50 particles with the logarithmic repulsion −ln r in a periodic 2D cell

50 identical classical particles lie in a periodic cell of area 50, which is a square. They and their images interact by v(r) = −ln r, in a uniform neutralizing background. Enclose e₀, the least value of the energy per particle e.

Bounds, including those on the frustration, are rounded outwards (lower ones down, upper ones up). Gaps come from the printed bounds.

The edges are 7.071, 7.071, and the wave exp(2πik·x) with indices (n₁ n₂) has k² = q/50, where q = n₁² + n₂². Take Ewald's split v = s + w with s = ½E₁(πr²), and let a hat denote the Fourier transform. Then e = b + ½ Σ s(r) + ½ Σ m ŵ(k). The first sum is over a particle's partners and images, averaged over particles, and the second over k ≠ 0, with m = |Σ exp(2πik·x)|²/2500. The constant is b = [−ŝ(0) − w(0)]/2 = −0.680486. Both sums are nonnegative, so e₀ ≥ −0.6805.

A Bravais lattice fits if its reciprocal basis has integer indices with determinant ±50. The best found are:
basis | q | first three r (partners) | ½ Σ s | ½ Σ m ŵ | e, at most
(5 −5) (3 7) | 50, 58 | 1 (2), 1.077 (2), 1.166 (2) | 0.00974 | 0.01210 | −0.65864
(4 6) (7 −2) | 52, 53 | 1.02 (2), 1.03 (2), 1.208 (2) | 0.009906 | 0.012327 | −0.65825
(5 −5) (6 4) | 50, 52 | 1 (2), 1.02 (2), 1.281 (2) | 0.01062 | 0.01330 | −0.65656
(1 7) (7 −1) | 50, 50 | 1 (4), 1.414 (4), 2 (4) | 0.01117 | 0.01405 | −0.65526
None of 304 numerical descents beats the first.

Following Delsarte and Yudin, move a function g(x) = Σ g_k cos(2πk·x)/50 from the first sum to the second. Both stay nonnegative if g lies below s summed over images and g_k ≥ −ŵ(k), and the bound rises by [g₀ − g(0)]/2. Linear programs find g, and Taylor bounds on boxes prove the inequality. Gaps are relative to the 0.0218 between b and the upper bound. Unused waves have g_k = 0, so their ½ Σ m ŵ is dropped, which is listed for the best trial on the same scale. The relaxed (dual) optimum can give an unused wave an impossible m ≤ −0.002, and the first with k² < 5.5 is named.
q up to | waves | lower bound | gap | dropped | violated | seconds
16 | 48 | −0.6794 | 95% | 56% | m(4 1) = −0.39 | 0.09
32 | 100 | −0.6738 | 70% | 56% | m(5 3) = −0.37 | 0.1
53 | 176 | −0.6718 | 60% | 24% | m(8 2) = −0.0059 | 0.3
109 | 348 | −0.66052 | 8.6% | under 0.1% | m(8 7) = −0.15 | 0.3
164 | 516 | −0.66019 | 7.1% | under 0.1% | m(12 5) = −0.065 | 0.7
250 | 792 | −0.66017 | 7.0% | under 0.1% | m(16 0) = −0.017 | 0.7
So −0.66017 ≤ e₀ ≤ −0.65864.

Some waves of the best certificate, with m averaged over those related by symmetry (uncertified; 0 means zero within the solvers' tolerance):
indices | number | q | k | ŵ | ŵ + g_k | m, relaxed | m, trial
(1 0) | 4 | 1 | 0.141 | 7.47 | 7.47 | 0 | 0
(1 1) | 4 | 2 | 0.200 | 3.51 | 3.50 | 0 | 0
(2 0) | 4 | 4 | 0.283 | 1.55 | 1.54 | 0 | 0
(6 1) | 8 | 37 | 0.860 | 0.0210 | 0.00827 | 0 | 0
(6 2) | 8 | 40 | 0.894 | 0.0161 | 0.00495 | 0 | 0
(5 4) | 8 | 41 | 0.906 | 0.0148 | 0.00396 | 0 | 0
(6 3) | 8 | 45 | 0.949 | 0.0105 | 0.0017 | 0 | 0
(7 0) | 4 | 49 | 0.990 | 0.00747 | 0.00012 | 0 | 0
(5 5) | 4 | 50 | 1.000 | 0.00688 | 0.00015 | 0 | 0.50
(7 1) | 8 | 50 | 1.000 | 0.00688 | 0 | 0.026 | 0
(6 4) | 8 | 52 | 1.020 | 0.00583 | 0 | 0.027 | 0
(7 2) | 8 | 53 | 1.030 | 0.00537 | 0 | 0.16 | 0
(7 3) | 8 | 58 | 1.077 | 0.00359 | 0 | 0.22 | 0.25
(6 5) | 8 | 61 | 1.105 | 0.00282 | 0 | 0.20 | 0
(8 0) | 4 | 64 | 1.131 | 0.00223 | 0 | 0.18 | 0
(7 4) | 8 | 65 | 1.140 | 0.00206 | 0.00026 | 0 | 0
(8 1) | 8 | 65 | 1.140 | 0.00206 | 0 | 0.039 | 0
(8 2) | 8 | 68 | 1.166 | 0.00163 | 0.00029 | 0 | 0.25
(6 6) | 4 | 72 | 1.200 | 0.00120 | 0.00066 | 0 | 0
(8 3) | 8 | 73 | 1.208 | 0.00111 | 0.00071 | 0 | 0
Over all waves, and from unrounded values, the trial's ½ Σ (ŵ + g_k) m is 35% of the gap, with 19% from (8 2), and its pairs' s − g is the rest.

The infinite triangular crystal has e = −0.660559. This cell provably frustrates it, by between 0.00038 and 0.0020 per particle.